N-representability conditions along a potential curve: starting from 6 electrons in 6 orbitals of the molecule NC=C1N[SiH2]1 with its N1–C2 bond stretched to 1.65 Å

We compare three geometries.
A. The molecule C₂H₆N₂Si (SMILES NC=C1N[SiH2]1, with its heavy atoms numbered from the left), with its N1–C2 bond stretched from 1.41 to 1.65 Å. Bond lengths in Å: C2–C3 1.32; N4–Si 1.74.
B. The molecule C₂H₆N₂Si, with its N1–C2 bond stretched from 1.41 to 2.00 Å. Bond lengths in Å: C2–C3 1.32; N4–Si 1.74.
C. The molecule C₂H₆N₂Si, with its N1–C2 bond stretched from 1.41 to 3.60 Å. Bond lengths in Å: C2–C3 1.32; N4–Si 1.74.

We keep 6 electrons in 6 localized RHF/6-31G orbitals, and freeze the other 40. Filled in the mean field: 1 = σ(N4–Si), 2 = σ(N1–C2), 3 = π(C2–C3). Empty: 4 = π*(C2–C3), 5 = σ*(N4–Si), 6 = σ*(N1–C2).

H = Σ h_pq E_pq + ½ Σ (pq|rs)(E_pq E_rs − δ_qr E_ps), where E_pq = a_p†a_q + b_p†b_q, and a and b annihilate up and down electrons. Our bounds are for this finite model, defined by these rounded integrals, with h_pq = h_qp, (pq|rs) = (qp|rs) = (rs|pq) and all others zero. Repulsion integrals under 8 were replaced by their mean field. All energies are in millihartree. H leaves out the nuclear repulsion and the frozen electrons' energy, which change with the geometry, so only the gaps can be compared between geometries. Each integral is given at A/B/C.
h11 = −2103/−2103/−2093, h22 = −2284/−1934/−1353, h33 = −1990/−1934/−1807, h44 = −1716/−1661/−1541, h55 = −1214/−1207/−1187, h66 = −1654/−1642/−1447, h12 = −9/−8/−4, h13 = 20/20/18, h14 = −9/−6/10, h15 = −172/−157/−157, h16 = 8/6/−1, h23 = −1/−2/−1, h26 = 155/187/277, h34 = −57/−26/23, h45 = 15/15/15, h46 = 8/6/−2, h56 = 15/16/5
(11|11) = 659/661/666, (11|22) = 151/145/129, (11|33) = 234/232/231, (11|44) = 265/271/274, (11|55) = 470/469/467, (11|66) = 160/158/155, (22|22) = 647/543/374, (22|33) = 342/313/242, (22|44) = 351/311/237, (22|55) = 145/140/124, (22|66) = 615/531/374, (33|33) = 460/460/461, (33|44) = 461/462/462, (33|55) = 212/209/207, (33|66) = 372/360/327, (44|44) = 487/491/493, (44|55) = 232/235/236, (44|66) = 386/361/323, (55|55) = 412/411/409, (55|66) = 151/149/145, (66|66) = 634/570/429
(15|15) = 108/107/107, (23|23) = 13/11/8, (24|24) = 14/11/8, (26|26) = 172/171/192, (34|34) = 135/136/136, (36|36) = 14/13/11, (46|46) = 19/16/13
(11|14) = −25/−26/−25, (11|15) = 120/120/121, (11|16) = 14/16/18, (11|26) = −21/−25/−41, (11|34) = −55/−56/−56, (11|45) = −12/−12/−11, (11|56) = 0/0/8, (22|14) = 10/8/0, (22|15) = 8/0/0, (22|16) = −11/−11/−8, (22|26) = 39/39/50, (22|34) = 90/74/45, (33|14) = 11/12/12, (33|15) = 19/18/18, (33|26) = −83/−93/−127, (44|14) = 11/11/11, (44|15) = 29/30/31, (44|26) = −84/−94/−125, (44|34) = −10/−18/−23, (55|14) = −14/−14/−14, (55|15) = 40/39/37, (55|16) = 8/9/10, (55|26) = −16/−19/−33, (55|34) = −46/−46/−46, (66|14) = 11/10/8, (66|15) = 10/10/10, (66|16) = −10/−11/−9, (66|26) = 8/0/−37, (66|34) = 101/92/69
(13|34) = 8/8/8, (14|15) = −8/−8/−8, (23|24) = 12/10/0, (23|36) = −12/−11/−9, (23|46) = −14/−12/−8, (24|36) = −13/−11/−8, (24|46) = −15/−12/−9, (26|34) = −36/−37/−43, (36|46) = 15/13/10

We want one set of conditions that bounds the energy E of the lowest singlet well at all three geometries. Which are needed where? The variational 2-RDM (two-electron reduced density matrix) lower bound, or bootstrap, is a semidefinite program. Its unknowns are the one- and two-body moments (expectation values), and it minimizes ⟨H⟩ under conditions that the true state meets. The moments that it finds, the minimizer, need not be those of any state. They can be taken real, and averaged over spin rotations. We start with the sum rules ⟨N⟩ = 6, ⟨E_pq N⟩ = 6⟨E_pq⟩ and ⟨S²⟩ = 0, and with ⟨O†O⟩ ≥ 0 for every O that removes two electrons (the P condition), adds two (Q) or moves one (G). At each step we try further conditions, going on to larger ones, up to a limit, if none gains much. We shortlist them by their results, and from that list keep the cheapest that lowers the largest gap at least half as much as the best.

For orbital 1, say, α1 = a1†a1, β1 = b1†b1, α1′ = 1 − α1, n1 = E11, m1 = 2 − n1, S1 is its spin, and z1, s1 and d1 project on zero, single and double occupation. Numbers are computed in floating point unless they are called proved. Proved bounds are rounded outwards. Unproved energies and gains can be off by 1 in their last digit, as we round them so that they add up. Working uses the printed numbers, an expectation value given without working uses the unrounded moments, and a 0 may be a small number rounded.

The upper bounds come from trial states. Their main configurations are given as the number of electrons in each orbital, with their weights rounded down.
At A, the lowest singlet eigenvector is at −8161.928, with 222000 94.7%, 220200 2.9%, 202002 1.3%, 022020 0.56%, 211101 0.21%, 200202 0.04%.
At B, the lowest singlet eigenvector is at −7609.455, with 222000 92.3%, 202002 3.4%, 220200 2.9%, 022020 0.52%, 211101 0.36%, 200202 0.12%.
At C, the lowest singlet eigenvector is at −6750.841, with 222000 73.3%, 202002 19.9%, 220200 2.4%, 212001 1.8%, 200202 0.72%, 211101 0.71%.

Step 1. P, Q and G leave gaps of 1.936, 2.486 and 4.163.

We look at A. We show a few of the moments, rounded, in units of 10⁻⁴. We mostly pick ones that differ a lot from the trial state's, or that a test below depends on.
moment | meaning | trial state | minimizer
m1m2 | holes in σ(N4–Si) times holes in σ(N1–C2) | 4 | 244
m1n6 | holes in σ(N4–Si) times electrons in σ*(N1–C2) | 4 | 244
m2n5 | holes in σ(N1–C2) times electrons in σ*(N4–Si) | 4 | 255
n4n5 | electrons in π*(C2–C3) times electrons in σ*(N4–Si) | 9 | 244
n5n6 | electrons in σ*(N4–Si) times electrons in σ*(N1–C2) | 4 | 255
E43² | a pair from π(C2–C3) to π*(C2–C3) | −3429 | −3498
E62² | a pair from σ(N1–C2) to σ*(N1–C2) | −2371 | −2454
Against the trial state, the minimizer changes the terms of H that move no electrons by +1.91. Among the others, it saves most on moving a pair from σ(N1–C2) to σ*(N1–C2) (−1.42), then a pair from π(C2–C3) to π*(C2–C3) (−0.93), then a pair from σ(N4–Si) to σ*(N4–Si) (−0.56).
With K = n4 + n5 + n6 electrons excited, ⟨K(K − 1)⟩/⟨K⟩ would be 1 for double excitations alone. It is 1.06 in the trial state and 2.06 in the minimizer, whose excitations come in larger bunches.

To find the numbered tests, we scan thousands of simple inequalities at the minimizer, and pick a few that it breaks, favouring short ones with a large estimated gain.

(1) An odd number of electrons in π*(C2–C3), σ*(N4–Si) and σ*(N1–C2) leaves a net spin. With Y = n4 − n5 + n6 − 1 and T = S4 + S5 + S6, Y + 2Tz is odd, so its square is at least 1, and averaging over rotations gives 3Y² + 4T² ≥ 3.
⟨Y²⟩ = ⟨1 − n4 + 3 n5 − n6 + 2 d4 + 2 d5 + 2 d6 − 2 n4n5 + 2 n4n6 − 2 n5n6⟩ = 10000 − 649 + 3(131) − 322 + 2(321) + 2(64) + 2(158) − 2(244) + 2(94) − 2(255) = 9698
⟨T²⟩ = ⟨¾ s4 + ¾ s5 + ¾ s6 + 2 S4·S5 + 2 S4·S6 + 2 S5·S6⟩ = ¾(6) + ¾(3) + ¾(5) + 2(0) + 2(−4) + 2(0) = 2.5
⟨3Y² + 4T² − 3⟩ = 3(9698) + 4(2.5) − 30000 = −896, which is impossible. The trial state gives 1506.

We look at B.
moment | meaning | trial state | minimizer
d6 | σ*(N1–C2) doubly occupied | 365 | 394
m2n5 | holes in σ(N1–C2) times electrons in σ*(N4–Si) | 10 | 251
n5n6 | electrons in σ*(N4–Si) times electrons in σ*(N1–C2) | 10 | 251
E62² | a pair from σ(N1–C2) to σ*(N1–C2) | −3735 | −3833
E32E64 | electrons from σ(N1–C2) to π(C2–C3) and from π*(C2–C3) to σ*(N1–C2) | 433 | 559
Against the trial state, the minimizer changes the terms of H that move no electrons by +2.93. Among the others, it saves most on moving a pair from σ(N1–C2) to σ*(N1–C2) (−1.68), then a pair from π(C2–C3) to π*(C2–C3) (−1.57), then two electrons from σ(N1–C2) and π(C2–C3) to π*(C2–C3) and σ*(N1–C2) (−1.07).
⟨K(K − 1)⟩/⟨K⟩ is 1.85, against 1.09 in the trial state.

Erdahl's T2 condition is ⟨O†O + OO†⟩ ≥ 0 for any sum O of products of a creator followed by two annihilators. The three-body terms cancel.
(2) This tests the amplitude for moving two electrons from σ(N1–C2) and π*(C2–C3) to π(C2–C3) and σ*(N1–C2) with the T2 operators u = b6†a2a6, v = b4†a3a6 and w = b6†a3a4, writing (u,v) for ⟨u†v + vu†⟩.
(u,u) = ⟨α2α6β6′ + α2′α6′β6⟩ = ⟨½ n6 − d6 + ⅔ S2·S6⟩ = ½(800) − 394 + ⅔(−6) = 2
(v,v) = ⟨α3β4′α6 + α3′β4α6′⟩ = ⟨½ n6 + ¼ m3n4 − ¼ m3n6 − ¼ n4n6 + ⅓ S3·S4 + ⅓ S3·S6 + ⅓ S4·S6⟩ = ½(800) + ¼(1397) − ¼(275) − ¼(235) + ⅓(−5) + ⅓(3) + ⅓(−6) ≈ 619
(w,w) = ⟨α3α4β6′ + α3′α4′β6⟩ = ⟨½ n4 − ¼ m3n4 + ¼ m3n6 − ¼ n4n6 + ⅓ S3·S4 + ⅓ S3·S6 + ⅓ S4·S6⟩ = ½(702) − ¼(1397) + ¼(275) − ¼(235) + ⅓(−5) + ⅓(3) + ⅓(−6) ≈ 9.1
(u,v) = ⟨−a3†b6†b4a2⟩ = ⟨−⅓ E32E64 − ⅙ E62E34⟩ = −⅓(559) − ⅙(−303) ≈ −136
(u,w) = ⟨a2†a6†a4a3⟩ = ⟨⅙ E23E64 − ⅙ E63E24⟩ = ⅙(5) − ⅙(4) ≈ 0.2
(v,w) = ⟨−a6†b6†b4a4⟩ = ⟨−½ E64²⟩ = −½(78) = −39
For O = 4u + v + w, (O,O) = 16(2) + 619 + 9.1 + 8(−136) + 8(0.2) + 2(−39) ≈ −504, which is impossible. The trial state gives 84.

We look at C.
moment | meaning | trial state | minimizer
m1n4 | holes in σ(N4–Si) times electrons in π*(C2–C3) | 14 | 249
m2m3 | holes in σ(N1–C2) times holes in π(C2–C3) | 394 | 747
m3n4 | holes in π(C2–C3) times electrons in π*(C2–C3) | 1401 | 1566
m3n6 | holes in π(C2–C3) times electrons in σ*(N1–C2) | 394 | 800
E62E43 | electrons from σ(N1–C2) to σ*(N1–C2) and from π(C2–C3) to π*(C2–C3) | 600 | 973
Against the trial state, the minimizer changes the terms of H that move no electrons by +3.49. Among the others, it saves most on moving two electrons from σ(N1–C2) and π(C2–C3) to π*(C2–C3) and σ*(N1–C2) (−3.37), then a pair from π(C2–C3) to π*(C2–C3) (−2.33), then a pair from σ(N4–Si) to σ*(N4–Si) (−1.31).
⟨K(K − 1)⟩/⟨K⟩ is 1.37, against 1.11 in the trial state.

T1 is like T2, but for products of three annihilators.
(3) This tests the amplitude for moving two electrons from σ(N1–C2) and π*(C2–C3) to π(C2–C3) and σ*(N1–C2) with the T1 operators u = a3a4b6, v = a2a4b4 and w = a1a3b6.
(u,u) = ⟨α3α4β6 + α3′α4′β6′⟩ = ⟨½ m3 − ¼ m3n4 − ¼ m3n6 + ¼ n4n6 + ⅓ S3·S4 − ⅓ S3·S6 − ⅓ S4·S6⟩ = −30, which is already impossible
(v,v) = ⟨α2α4β4 + α2′α4′β4′⟩ = ⟨½ m2 + d4 − ½ m2n4⟩ = 2314
(w,w) = ⟨α1α3β6 + α1′α3′β6′⟩ = ⟨½ n6 + ¼ m1m3 − ¼ m1n6 − ¼ m3n6 + ⅓ S1·S3 − ⅓ S1·S6 − ⅓ S3·S6⟩ = 2055
(u,v) = ⟨a3†b6†b4a2⟩ = ⟨⅓ E32E64 + ⅙ E62E34⟩ = 334
(u,w) = ⟨a4†a1α3′ − a4†a1β6⟩ = ⟨⅙ E41m3 − ⅓ E41n6 + ⅙ E43E31 − ⅙ E61E46⟩ = 221
(v,w) = 0
For O = 13u − 2v − w, (O,O) = 169(−30) + 4(2314) + 2055 − 52(334) − 26(221) + 4(0) = −16873, which is impossible. The trial state gives 3395. Mixing in 16873/20268 ≈ 83% of the trial state would repair it, so alone it can close at most that much of the gap.

(4) This tests the amplitude for moving two electrons from σ(N1–C2) and π*(C2–C3) to π(C2–C3) and σ*(N1–C2) with the T2 operators u = a2†a3a4, v = b6†a4b4 and w = a2†a1a3.
(u,u) = ⟨α2′α3α4 + α2α3′α4′⟩ = ⟨½ m3 − ¼ m2m3 + ¼ m2n4 − ¼ m3n4 − ⅓ S2·S3 − ⅓ S2·S4 + ⅓ S3·S4⟩ = −27, which is already impossible
(v,v) = ⟨α4β4β6′ + α4′β4′β6⟩ = ⟨½ n6 + d4 − ½ n4n6⟩ = 2291
(w,w) = ⟨α1α2′α3 + α1′α2α3′⟩ = ⟨½ m2 − ¼ m1m2 + ¼ m1m3 − ¼ m2m3 − ⅓ S1·S2 + ⅓ S1·S3 − ⅓ S2·S3⟩ = 2071
(u,v) = ⟨−a3†b6†b4a2⟩ = ⟨−⅓ E32E64 − ⅙ E62E34⟩ = −334
(u,w) = ⟨−a4†a1α2′ + a4†a1α3′⟩ = ⟨−⅙ E41m2 + ⅙ E41m3 − ⅙ E42E21 + ⅙ E43E31⟩ = 212
(v,w) = 0
For O = 13u + 2v − w, (O,O) = 169(−27) + 4(2291) + 2071 + 52(−334) − 26(212) − 4(0) = −16208, which is impossible. The trial state gives 3478.

Braces limit O to some orbitals. Three sets in braces give the orbitals for each of O's three factors. Doublet or quartet limits O to that spin. We can ask that a few orbitals have a positive reduced density matrix, with only the electron numbers and spins that the other orbitals can complete. Its higher moments are new unknowns, shared with any other condition on those orbitals.
A condition's cost is its number of Lagrange multipliers: one for an equation or inequality, and r(r + 1)/2 for each spin block with r rows, which makes 2034 for P, Q and G. Its gain is the rise in the bound when we add it and solve again.
To search for good orbitals for a type of condition, we estimate the gains of many choices at one geometry, solve with up to three of the most promising, and list the best at that geometry. Other candidates may just take the orbitals of a numbered test. In all we solve with 22 conditions, and list 14.
condition | cost | gain at A | gain at B | gain at C | largest gap
(2) alone | 1 | 0.572 | 0.673 | 0.017 | 4.146
(3) alone | 1 | 0.162 | 0.404 | 0.793 | 3.370
(3) with any coefficients | 6 | 0.244 | 0.494 | 0.803 | 3.360
(4) with any coefficients | 6 | 0.217 | 0.474 | 1.081 | 3.082
quartet T2 on {2,3,4} | 45 | 0.095 | 0.167 | 0.666 | 3.497
(1) for every choice of orbitals | 60 | 0.052 | 0.076 | 0.216 | 3.947
density matrix of {4,5,6} | 105 | 0.037 | 0.001 | 0.000 | 4.163
T2 on {2,6}†{1,4}{3,4} | 126 | 0.829 | 1.177 | 1.739 | 2.424
T1 on {2,3}{4,6}{2,3,4,6} | 146 | 1.375 | 1.637 | 1.361 | 2.802
T2 on {4,6}†{2,3}{4,6} | 172 | 1.078 | 1.238 | 0.946 | 3.217
T1 on {2,3,4,6} | 220 | 1.445 | 1.709 | 1.961 | 2.202
quartet T2 on {2,3,4,6} | 300 | 1.445 | 1.708 | 1.899 | 2.264
quartet T2 on {1,2,3,4,6}†{2,4,6}{3,4,6} | 465 | 1.536 | 1.863 | 2.954 | 1.209
T1 on {3,4}{1,2,3,6}{2,3,4,6} | 510 | 1.575 | 1.913 | 3.121 | 1.042
We keep T2 on {2,6}†{1,4}{3,4}, and the gaps become 1.107, 1.309 and 2.424.

Step 2. The largest gap is at C.
moment | meaning | trial state | minimizer
m1m3 | holes in σ(N4–Si) times holes in π(C2–C3) | 11 | 158
m1n4 | holes in σ(N4–Si) times electrons in π*(C2–C3) | 14 | 200
m3n4 | holes in π(C2–C3) times electrons in π*(C2–C3) | 1401 | 1442
E32² | a pair from σ(N1–C2) to π(C2–C3) | 49 | 379
E62E43 | electrons from σ(N1–C2) to σ*(N1–C2) and from π(C2–C3) to π*(C2–C3) | 600 | 962

(5) This tests the amplitude for moving a pair from σ(N1–C2) to π(C2–C3) with the T1 operators u = a3b3a4 and v = a2b2a4.
(u,u) = ⟨α3β3α4 + α3′β3′α4′⟩ = ⟨½ n4 + z3 − ½ m3n4⟩ = ½(758) + 340 − ½(1442) = −2, which is already impossible
(v,v) = ⟨α2β2α4 + α2′β2′α4′⟩ = ⟨½ n4 + z2 − ½ m2n4⟩ = ½(758) + 2087 − ½(369) = 2281.5
(u,v) = ⟨a3†b3†b2a2⟩ = ⟨½ E32²⟩ = ½(379) = 189.5
For O = 18u − v, (O,O) = 324(−2) + 2281.5 − 36(189.5) = −5188.5, which is impossible. The trial state gives 1860. So alone it can close at most 5188.5/7048.5 ≈ 74% of the gap.

(6) X = m3 − n4, or 2 less the electrons in π(C2–C3) and π*(C2–C3), takes integer values, so X² ≥ X.
⟨X⟩ = ⟨m3 − n4⟩ = 817 − 758 = 59
⟨X²⟩ = ⟨m3 + n4 + 2 z3 + 2 d4 − 2 m3n4⟩ = 817 + 758 + 2(340) + 2(336) − 2(1442) = 43
⟨½X(X − 1)⟩ = ½(43) − ½(59) = −8, which is impossible. The trial state gives 2.9.

We solve with 18 conditions, and list 8.
condition | cost | gain at A | gain at B | gain at C | largest gap
(5) alone | 1 | 0.016 | 0.052 | 0.098 | 2.326
(6) for every choice of orbitals | 15 | 0.000 | 0.002 | 0.015 | 2.409
T1 on {2,3,4} | 37 | 0.130 | 0.217 | 0.161 | 2.263
density matrix of {2,3,6} | 105 | 0.408 | 0.376 | 0.289 | 2.135
T1 on {2,6}{3,4}{1,3,4} | 157 | 0.316 | 0.280 | 0.987 | 1.437
quartet T2 on {2,3,4,6} | 300 | 0.686 | 0.648 | 0.849 | 1.575
doublet T2 on {1,3,4}†{2,6}{3,4} | 300 | 0.255 | 0.279 | 0.695 | 1.729
doublet T2 on {2,3,4,6}†{2}{2,3,4,6} | 406 | 0.540 | 0.493 | 0.371 | 2.053
We keep T1 on {2,6}{3,4}{1,3,4}, and the gaps become 0.791, 1.029 and 1.437.

Step 3. The largest gap is at C.
moment | meaning | trial state | minimizer
m1m3 | holes in σ(N4–Si) times holes in π(C2–C3) | 11 | 217
m1n4 | holes in σ(N4–Si) times electrons in π*(C2–C3) | 14 | 212
m3n4 | holes in π(C2–C3) times electrons in π*(C2–C3) | 1401 | 1441
S3·S5 | spin correlation of π(C2–C3) and σ*(N4–Si) | 0 | −19
E62E43 | electrons from σ(N1–C2) to σ*(N1–C2) and from π(C2–C3) to π*(C2–C3) | 600 | 787

(7) An odd number of electrons in σ(N4–Si), π(C2–C3) and σ*(N4–Si) leaves a net spin. With Y = m1 − m3 − n5 + 1 and T = S1 + S3 + S5, Y + 2Tz is odd, so 3Y² + 4T² ≥ 3.
⟨Y²⟩ = ⟨1 + 3 m1 − m3 − n5 + 2 z1 + 2 z3 + 2 d5 − 2 m1m3 − 2 m1n5 + 2 m3n5⟩ = 10000 + 3(136) − 799 − 149 + 2(63) + 2(331) + 2(62) − 2(217) − 2(260) + 2(170) = 9758
⟨T²⟩ = ⟨¾ s1 + ¾ s3 + ¾ s5 + 2 S1·S3 + 2 S1·S5 + 2 S3·S5⟩ = ¾(9) + ¾(136) + ¾(25) + 2(−1) + 2(−6) + 2(−19) = 75.5
⟨3Y² + 4T² − 3⟩ = 3(9758) + 4(75.5) − 30000 = −424, which is impossible. The trial state gives 31.

(8) This tests a diagonal element of T1 on π(C2–C3) and π*(C2–C3), with u = a3b3a4.
(u,u) = ⟨α3β3α4 + α3′β3′α4′⟩ = ⟨½ n4 + z3 − ½ m3n4⟩ = ½(767) + 331 − ½(1441) = −6, which is impossible. The trial state gives 1.5. So alone it can close at most 6/7.5 ≈ 80% of the gap.

We solve with 24 conditions, and list 12. From a long list like this one we also drop some at random, but never the best of all at that geometry.
condition | cost | gain at A | gain at B | gain at C | largest gap
(7) alone | 1 | 0.003 | 0.031 | 0.099 | 1.338
(8) alone | 1 | 0.005 | 0.029 | 0.043 | 1.394
T1 on {3}{3}{4} | 1 | 0.005 | 0.029 | 0.043 | 1.394
T1 on {2}{3,4,6}{2,3,4,6} | 84 | 0.335 | 0.363 | 0.261 | 1.176
density matrix of {2,4,6} | 105 | 0.318 | 0.302 | 0.214 | 1.223
density matrix of {1,3,5} | 105 | 0.186 | 0.215 | 0.281 | 1.156
density matrix of {2,3,6} | 105 | 0.316 | 0.327 | 0.378 | 1.059
quartet T2 on {1,3,4,5} | 300 | 0.158 | 0.139 | 0.190 | 1.247
density matrices of {1,3,5}, {2,3,6}, {2,4,6} and {2,5,6} | 420 | 0.529 | 0.565 | 0.720 | 0.717
T1 on {1,2,5}{1,4,6}{1,5,6} | 520 | 0.173 | 0.147 | 0.358 | 1.079
T1 on {1,2,4,5,6} | 875 | 0.337 | 0.334 | 0.550 | 0.887
T2 on {2,3,4,6}†{2,4}{2,3,6} | 1200 | 0.371 | 0.410 | 0.400 | 1.037
We keep the density matrix of {2,3,6}, and the gaps become 0.475, 0.702 and 1.059.

Step 4. The largest gap is at C.
moment | meaning | trial state | minimizer
m1m3 | holes in σ(N4–Si) times holes in π(C2–C3) | 11 | 224
m1n4 | holes in σ(N4–Si) times electrons in π*(C2–C3) | 14 | 233
n4n5 | electrons in π*(C2–C3) times electrons in σ*(N4–Si) | 12 | 230
E43² | a pair from π(C2–C3) to π*(C2–C3) | −3540 | −3549
E51² | a pair from σ(N4–Si) to σ*(N4–Si) | −1514 | −1574

(9) This tests the amplitude for moving a pair from π(C2–C3) to π*(C2–C3) with the T2 operators u = b1†a3b3 and v = b1†a4b4.
(u,u) = ⟨β1′α3β3 + β1α3′β3′⟩ = ⟨½ m1 + z3 − ½ m1m3⟩ = ½(137) + 330 − ½(224) = 286.5
(v,v) = ⟨β1′α4β4 + β1α4′β4′⟩ = ⟨1 − ½ m1 − n4 + d4 + ½ m1n4⟩ = 10000 − ½(137) − 763 + 330 + ½(233) = 9615
(u,v) = ⟨a4†b4†b3a3⟩ = ⟨½ E43²⟩ = ½(−3549) = −1774.5
For O = 11u + 2v, (O,O) = 121(286.5) + 4(9615) + 44(−1774.5) = −4951.5, which is impossible. The trial state gives 6723. So alone it can close at most 4951.5/11674.5 ≈ 42% of the gap.

(10) This tests the amplitude for moving a pair from π(C2–C3) to π*(C2–C3) with the T1 operators u = a1a4b4 and v = a1a3b3.
(u,u) = ⟨α1α4β4 + α1′α4′β4′⟩ = ⟨½ m1 + d4 − ½ m1n4⟩ = ½(137) + 330 − ½(233) = 282
(v,v) = ⟨α1α3β3 + α1′α3′β3′⟩ = ⟨1 − ½ m1 − m3 + z3 + ½ m1m3⟩ = 10000 − ½(137) − 774 + 330 + ½(224) = 9599.5
(u,v) = ⟨a4†b4†b3a3⟩ = ⟨½ E43²⟩ = ½(−3549) = −1774.5
For O = 5u + v, (O,O) = 25(282) + 9599.5 + 10(−1774.5) = −1095.5, which is impossible. The trial state gives 1395.

T2′ extends T2 by letting each of its two squares add its own single annihilators, on any of the same orbitals, to O.
We solve with 22 conditions, and list 12.
condition | cost | gain at A | gain at B | gain at C | largest gap
(9) alone | 1 | 0.019 | 0.021 | 0.040 | 1.019
density matrix of {1,4,5} | 105 | 0.128 | 0.141 | 0.327 | 0.732
density matrix of {1,3,4} | 105 | 0.085 | 0.074 | 0.141 | 0.918
(10) for every choice of orbitals | 120 | 0.023 | 0.029 | 0.052 | 1.007
doublet T2 on {1,2,5,6}†{3,4}{3,4} | 136 | 0.037 | 0.053 | 0.113 | 0.946
quartet T2 on {3,4,5,6} | 300 | 0.057 | 0.057 | 0.083 | 0.976
T2 on {1,3,4} | 423 | 0.054 | 0.043 | 0.061 | 0.998
doublet T2 on {1,3,4,5}†{3,4}{1,3,4} | 528 | 0.056 | 0.044 | 0.072 | 0.987
T1 on {1,2,3,4,6} | 875 | 0.189 | 0.219 | 0.192 | 0.867
all of T1 | 2695 | 0.230 | 0.289 | 0.516 | 0.543
quartet T2 on {2,3,4,5,6}†{1,3,4,5,6}{2,3,4,5,6} | 2850 | 0.209 | 0.264 | 0.487 | 0.572
T2′ on {1,3,4,6} | 2928 | 0.122 | 0.118 | 0.200 | 0.859
We keep the density matrix of {1,4,5}, and the gaps become 0.347, 0.561 and 0.732.

Step 5. The largest gap is at C.
moment | meaning | trial state | minimizer
m1m2 | holes in σ(N4–Si) times holes in σ(N1–C2) | 63 | 196
m1n6 | holes in σ(N4–Si) times electrons in σ*(N1–C2) | 63 | 197
m2n5 | holes in σ(N1–C2) times electrons in σ*(N4–Si) | 70 | 202
m3n6 | holes in π(C2–C3) times electrons in σ*(N1–C2) | 394 | 329
E62E43 | electrons from σ(N1–C2) to σ*(N1–C2) and from π(C2–C3) to π*(C2–C3) | 600 | 691

(11) This tests the amplitude for moving an electron from σ*(N4–Si) to σ*(N1–C2) with the T2 operators u = b6†a3a4 and v = b5†a3a4.
(u,u) = ⟨α3α4β6′ + α3′α4′β6⟩ = ⟨½ n4 − ¼ m3n4 + ¼ m3n6 − ¼ n4n6 + ⅓ S3·S4 + ⅓ S3·S6 + ⅓ S4·S6⟩ = ½(763) − ¼(1423) + ¼(329) − ¼(328) + ⅓(−13) + ⅓(−4) + ⅓(−58) = 1
(v,v) = ⟨α3α4β5′ + α3′α4′β5⟩ = ⟨½ n4 − ¼ m3n4 + ¼ m3n5 − ¼ n4n5 + ⅓ S3·S4 + ⅓ S3·S5 + ⅓ S4·S5⟩ = ½(763) − ¼(1423) + ¼(27) − ¼(27) + ⅓(−13) + ⅓(0) + ⅓(0) ≈ 21.4
(u,v) = ⟨b6†b5α3′ − b6†b5α4⟩ = ⟨⅓ E65m3 − ⅓ E65n4 − ⅙ E63E35 − ⅙ E45E64⟩ = ⅓(28) − ⅓(31) − ⅙(−26) − ⅙(−58) = 13
For O = 3u − v, (O,O) = 9(1) + 21.4 − 6(13) ≈ −48, which is impossible. The trial state gives 24.4.

(12) This tests the amplitude for moving a pair from σ(N1–C2) to σ*(N1–C2) with the T1 operators u = a2b2a5, v = b2a5a6 and w = a5a6b6.
(u,u) = ⟨α2β2α5 + α2′β2′α5′⟩ = ⟨½ n5 + z2 − ½ m2n5⟩ = 2056
(v,v) = ⟨β2α5α6 + β2′α5′α6′⟩ = ⟨½ m2 − ¼ m2n5 − ¼ m2n6 + ¼ n5n6 − ⅓ S2·S5 − ⅓ S2·S6 + ⅓ S5·S6⟩ = 115
(w,w) = ⟨α5α6β6 + α5′α6′β6′⟩ = ⟨1 − ½ n5 − n6 + d6 + ½ n5n6⟩ = 7668
(u,v) = ⟨−a6†a2β2′ + a6†a2α5⟩ = ⟨−½ E62m2 + ⅙ E62n5 − ⅙ E52E65⟩ = −465
(u,w) = ⟨a6†b6†b2a2⟩ = ⟨½ E62²⟩ = −3989
(v,w) = ⟨−b6†b2 + b6†b2α5 + b6†b2α6⟩ = ⟨−½ E62 + ½ E62n6 + ⅓ E62n5 + ⅙ E52E65⟩ = 861
For O = 15u + 7v + 7w, (O,O) = 225(2056) + 49(115) + 49(7668) + 210(−465) + 210(−3989) + 98(861) = −6995, which is impossible. The trial state gives 5946. So alone it can close at most 6995/12941 ≈ 54% of the gap.

We solve with 18 conditions, and list 11.
condition | cost | gain at A | gain at B | gain at C | largest gap
(12) alone | 1 | 0.000 | 0.000 | 0.013 | 0.719
(11) with any coefficients | 3 | 0.000 | 0.000 | 0.013 | 0.719
T1 on {5}{2,6}{2,6} | 11 | 0.024 | 0.041 | 0.035 | 0.697
doublet T2 on {1,2,3,4}†{2,6}{2,5,6} | 528 | 0.032 | 0.061 | 0.070 | 0.662
quartet T2 on {2,3,5,6}†{1,4,5,6}{2,4,5,6} | 820 | 0.071 | 0.104 | 0.122 | 0.610
density matrix of {1,2,5,6} | 860 | 0.118 | 0.166 | 0.262 | 0.470
T1 on {1,2,4,5,6} | 875 | 0.075 | 0.115 | 0.170 | 0.562
quartet T2 on {1,2,3,4,6} | 1275 | 0.163 | 0.210 | 0.129 | 0.603
doublet T2 on {1,3,4,5,6}†{1,2,6}{2,5,6} | 2485 | 0.062 | 0.084 | 0.177 | 0.555
all of T1 | 2695 | 0.185 | 0.246 | 0.324 | 0.408
quartet T2 on {1,2,3,4,6}†{1,3,4,5,6}{2,3,4,5,6} | 2850 | 0.185 | 0.252 | 0.292 | 0.440
We keep the density matrix of {1,2,5,6}, and the gaps become 0.229, 0.395 and 0.470.

The non-parallelity error, the largest gap less the smallest, has gone from 2.227 to 0.241. For comparison, P, Q and G would leave 0.262, 0.444 and 0.596 with all of T1 at a cost of 2695, or 0.018, 0.049 and 0.061 with all of T2′ at a cost of 30201.

For the conditions that we kept, the Lagrange multipliers write H as a constant plus terms with nonnegative expectation values (a sum-of-squares certificate, too long to print). Rounding them and the trial states, checking in exact arithmetic and rounding the result outwards proves −8162.158 ≤ E(A) ≤ −8161.928, −7609.851 ≤ E(B) ≤ −7609.455 and −6751.312 ≤ E(C) ≤ −6750.841.
Evaluating the certificate in the trial state shows where the remaining gap at C is, rounded so as to add up: 0.029 in P, 0.049 in Q, 0.219 in G, 0.055 in T1 on {2,6}{3,4}{1,3,4}, 0.039 in the density matrix of {2,3,6}, 0.024 in the density matrix of {1,4,5} and 0.055 in the density matrix of {1,2,5,6}. The other condition has under 0.001.